Three qubits on a triangle with XX coupling, and one mode with longitudinal coupling

With Pauli matrices X, Y, Z and an untruncated oscillator a, in units of a's quantum,
H = Z₁ + Z₂ + Z₃ − 0.5(X₁X₂ + X₁X₃ + X₂X₃) + a†a + 0.5(Z₁ − Z₂ + Z₃)(a + a†).
Bound the ground energy E from below, by sums of squares and by constraints on the ground state's moments.

Bounds are rounded outwards (lower ones down, upper ones up). Gaps and percentages come from the printed numbers, unless stated otherwise.

H is real and commutes with Z₁Z₂Z₃ and the relabelling (3 → 1, 1 → 3). A Ritz state with up to 8 quanta gives E ≤ −3.4601288, which is S ≈ 0.228 below the uncoupled level at −3.232. Dropping the square A†A with A = 0.5(Z₁ − Z₂ + Z₃) + a leaves −0.75 + Z₁ + Z₂ + Z₃ − 0.5(X₁X₂ − Z₁Z₂ + X₁X₃ + Z₁Z₃ + X₂X₃ − Z₂Z₃), so E ≥ −3.6149, a gap of 0.68 S.

Any other squares A†A may be dropped too, if what remains acts on the qubits alone. Letting A combine a, a† and qubit operators of the same symmetry gives −3.4681, closing 95% of that gap. Further terms in A, the best pair first, with the runners-up in brackets:
Y₁Y₃a and Y₁Y₃a†: −3.4656, 96% closed (in their place, the pair with X₁Z₂X₃a would reach about −3.4656 and that with X₁X₃a −3.4657).

Allowing every A that is linear in the oscillator is the same as minimizing ⟨H⟩ over moments of degree 2 with all ⟨A†A⟩ ≥ 0, and gives −3.460160. An eigenstate also has ⟨[H, O]⟩ = 0, which that optimum violates. Of the most violated cases, these four gain most, with shares from unrounded bounds:
[H, X₁X₃a] = 0.5i(X₁Y₃ + Y₁X₃) + 0.5X₁Z₂X₃ − X₁X₃a + 2i(X₁Y₃a + Y₁X₃a) + i(X₁Y₃a² + X₁Y₃a†a + Y₁X₃a² + Y₁X₃a†a) has the mean −0.0056. Imposed alone, it closes 13% of what is left.
[H, Y₁Z₂Y₃a] = 0.5Y₁Y₃ − 0.5i(X₁Z₂Y₃ + Y₁Z₂X₃) − 2i(X₁Z₂Y₃a + Y₁Z₂X₃a) − Y₁Z₂Y₃a − i(X₁Z₂Y₃a² + X₁Z₂Y₃a†a + Y₁Z₂X₃a² + Y₁Z₂X₃a†a) has the mean −0.0056. Imposed alone, it closes 13% of what is left.
[H, Z₁a²] = −a + Z₁Z₂a − Z₁Z₃a − 2Z₁a² + i(Y₁X₂a² + Y₁X₃a²) has the mean −0.0044. Imposed alone, it closes 10% of what is left.
[H, Z₁Z₂a²] = Z₁a − Z₂a − Z₁Z₂Z₃a − 2Z₁Z₂a² + i(Y₁Z₂X₃a² + Z₁Y₂X₃a²) has the mean 0.0044. Imposed alone, it closes 10% of what is left.
A ground state has ⟨O†[H, O]⟩ ≥ 0 as well, since O cannot lower its energy. One case limits the fourth moment:
O = a²: ⟨Z₁a†²a − Z₂a†²a + Z₃a†²a + 2a†²a²⟩ ≤ 0.

In the table O runs over the products whose commutator fits the degree, and ⟨Oᵢ†[H, Oⱼ]⟩ is a positive matrix. A row keeps the bound from a subset of its constraints if that came out higher.
constraints | moments | lower bound | gap/S | time
degree 2: squares | 67 | −3.460160 | 1.4e-4 | 30 ms
and [H, O] | 67 | −3.4601365 | 3.4e-5 | 30 ms
and O†[H, O] | 67 | −3.4601365* | 3.4e-5 | 0.2 s
degree 4: squares alone | 161 | −3.460160 | 1.4e-4 | 0.2 s
and O†[H, O] for O = a² | 161 | −3.4601339 | 2.2e-5 | 0.1 s
and [H, O] | 161 | −3.4601304 | 7.0e-6 | 0.2 s
and O†[H, O] | 161 | −3.4601304* | 7.0e-6 | 2 s
*Proved, but the solver was too inaccurate to tell whether these constraints give more.
Squares of degree 4 alone gain nothing, as their quartic terms cannot cancel. The solver's residuals are bounded with the ground state's ‖aᵏψ‖ ≤ 1.5ᵏ, which follows from taking those powers for O. Maximizing ⟨H⟩ under the last row's constraints gives E ≤ −3.460099 with no trial state.

With ⟨H⟩ held below the Ritz bound, the sixth row encloses these moments of the equal mixture of ground states:
moment | first row's optimum (uncertified) | proved
⟨Z₁⟩ | −0.926 | [−0.9261, −0.9260]
⟨Z₂⟩ | −0.914 | [−0.9143, −0.9141]
⟨X₁X₂⟩ | 0.318 | [0.3184, 0.3185]
⟨X₁X₃⟩ | 0.269 | [0.2685, 0.2686]
⟨Z₁a⟩ | −0.447 | [−0.4470, −0.4469]
⟨Z₂a⟩ | −0.430 | [−0.4303, −0.4301]
⟨a²⟩ | 0.232 | [0.2317, 0.2319]
⟨a†a⟩ | 0.223 | [0.2225, 0.2227]